Borromean windows of AAAAB and its parts, in hollow wells

Particles move in the three-dimensional continuum at zero total momentum, with H = Σkᵢpᵢ² + gΣxᵢⱼ v(rᵢⱼ), p = −i∇ and v(r) = −r² exp(−r). Here k = ħ²/2m is 1 for A and 1/4 for B, and x is 1.6 for AA and 1 for AB. Like particles are bosons. For AAA, AAB, AAAA, AAAB and AAAAB, numbered as written, bound the critical g above which H has negative spectrum. Which can be bound while none of their parts is?

Bounds are rounded outwards (lower ones down, upper ones up), which can only narrow a proved window. The table's ratios come from the printed bounds, and are also rounded outwards.

Counting nodes at zero energy shows that p² + gv first binds at g₀ ∈ [0.21685, 0.21686]. So a pair binds at g₀(kᵢ + kⱼ)/x, which is in [0.2710, 0.2711] for AA and [0.2710, 0.2711] for AB.
If the kinetic energy T is at least Σaᵢⱼpᵢⱼ², with each pᵢⱼ conjugate to rᵢⱼ, then H ≥ 0 for g ≤ g₀ min(a/x). The naive shares (kᵢ + kⱼ)/(number of bodies − 1) drop each pair's overall motion, and Hall and Post's (kᵢ + kⱼ)(mᵢ + mⱼ)/Σm do not. Better still, take a simplex with squared edges Dᵢⱼ, put (Dⱼₗ − Dᵢₗ)/2Dᵢⱼ of each spectator's pₗ into pᵢⱼ, match T whenever pᵢ = −pⱼ and the rest vanish, and tune D until a is nearly proportional to x. Shares and their equations are exact rationals, used unrounded, and decimals of a/x are rounded down. In the other direction, a trial state has negative energy above g = ⟨T⟩/⟨−Σxv⟩.

AAA. For AA, the naive a/x = 5/8 gives 0.1355, and Hall and Post's 5/6 gives 0.1807. A Gaussian with ⟨r²⟩ ≈ 56.1 has ⟨T⟩ ≤ 0.1606 and ⟨Σxv⟩ ≤ −0.6108, so its energy is negative from g = 0.2630.

AAB. For AA and AB, the naive a/x = (5/8, 5/8) gives 0.1355, and Hall and Post's (5/12, 25/24) gives only 0.0903. Edges D₁₂ = 22 and D₁₃ = 17 give p₁₂ = (p₁ − p₂)/2 and p₁₃ = (p₁ − p₃)/2 − (5/34)p₂. Matching needs
a₁₂ + (242/289) a₁₃ = 2
(1/4) a₁₂ + (325/289) a₁₃ = 5/4
so T = (695/529) p₁₂² + (867/1058) (p₁₃² + p₂₃²). Now a/x ≥ (0.8211, 0.8194), and nothing binds up to 0.1776. A Gaussian with ⟨r²⟩ ≈ (64.6, 51.4) has ⟨T⟩ ≤ 0.1175 and ⟨Σxv⟩ ≤ −0.4532, so its energy is negative from g = 0.2593.

AAAA. For AA, the naive a/x = 5/12 gives 0.0903, and Hall and Post's 5/8 gives 0.1355. A Gaussian with ⟨r²⟩ ≈ 56.1 has ⟨T⟩ ≤ 0.2409 and ⟨Σxv⟩ ≤ −1.221, so its energy is negative from g = 0.1973.

AAAB. For AA and AB, the naive a/x = (5/12, 5/12) gives 0.0903, and Hall and Post's (5/14, 25/28) gives only 0.0774. Edges D₁₂ = 21 and D₁₄ = 16 give p₁₂ = (p₁ − p₂)/2 and p₁₄ = (p₁ − p₄)/2 − (5/32)(p₂ + p₃). Matching needs
(3/2) a₁₂ + (441/512) a₁₄ = 2
(1/2) a₁₂ + (633/512) a₁₄ = 5/4
so T = (953/972) (p₁₂² + p₁₃² + p₂₃²) + (448/729) (p₁₄² + p₂₄² + p₃₄²). Now a/x ≥ (0.6127, 0.6145), and nothing binds up to 0.1328. A Gaussian with ⟨r²⟩ ≈ (62.5, 49.2) has ⟨T⟩ ≤ 0.1903 and ⟨Σxv⟩ ≤ −0.9807, so its energy is negative from g = 0.1941.

AAAAB. For AA and AB, the naive a/x = (5/16, 5/16) gives 0.0677, and Hall and Post's (5/16, 25/32) gives 0.0677. Edges D₁₂ = 33 and D₁₅ = 25 give p₁₂ = (p₁ − p₂)/2 and p₁₅ = (p₁ − p₅)/2 − (4/25)(p₂ + p₃ + p₄). Matching needs
2 a₁₂ + 0.8712 a₁₅ = 2
(3/4) a₁₂ + 1.3468 a₁₅ = 1.25
so T ≈ 0.7865 (p₁₂² + p₁₃² + p₁₄² + p₂₃² + p₂₄² + p₃₄²) + 0.4901 (p₁₅² + p₂₅² + p₃₅² + p₄₅²). Now a/x ≥ (0.4915, 0.4901), and nothing binds up to 0.1062. A Gaussian with ⟨r²⟩ ≈ (61.3, 47.8) has ⟨T⟩ ≤ 0.2657 and ⟨Σxv⟩ ≤ −1.710, so its energy is negative from g = 0.1554.

Sums of correlated Gaussians (their number and time in brackets) give upper bounds. The last column is the critical g relative to the g at which one of the cluster's pairs first binds, so it is at most 1.
cluster | critical g ≥ | ≤, small basis | ≤, large basis | ratio
AAA | 0.1807 | 0.2156 (8, 0.2 s) | 0.2153 (32, 3.4 s) | [0.666, 0.795]
AAB | 0.1776 | 0.2133 (8, 0.1 s) | 0.2123 (32, 1.5 s) | [0.655, 0.784]
AAAA | 0.1355 | 0.1714 (6, 1.1 s) | 0.1712 (28, 24 s) | [0.499, 0.632]
AAAB | 0.1328 | 0.1693 (6, 0.3 s) | 0.1683 (28, 6.9 s) | [0.489, 0.622]
AAAAB | 0.1062 | 0.1389 (6, 1.8 s) | 0.1385 (28, 48 s) | [0.391, 0.512]
AAA is bound with no bound part for 0.2153 < g ≤ 0.2710. AAB is bound with no bound part for 0.2123 < g ≤ 0.2710. AAAA is bound with no bound part for 0.1712 < g ≤ 0.1807. AAAB is bound with no bound part for 0.1683 < g ≤ 0.1776. AAAAB has negative spectrum before any pair does, but AAAB is only excluded up to 0.1328, so which of them binds first is undecided.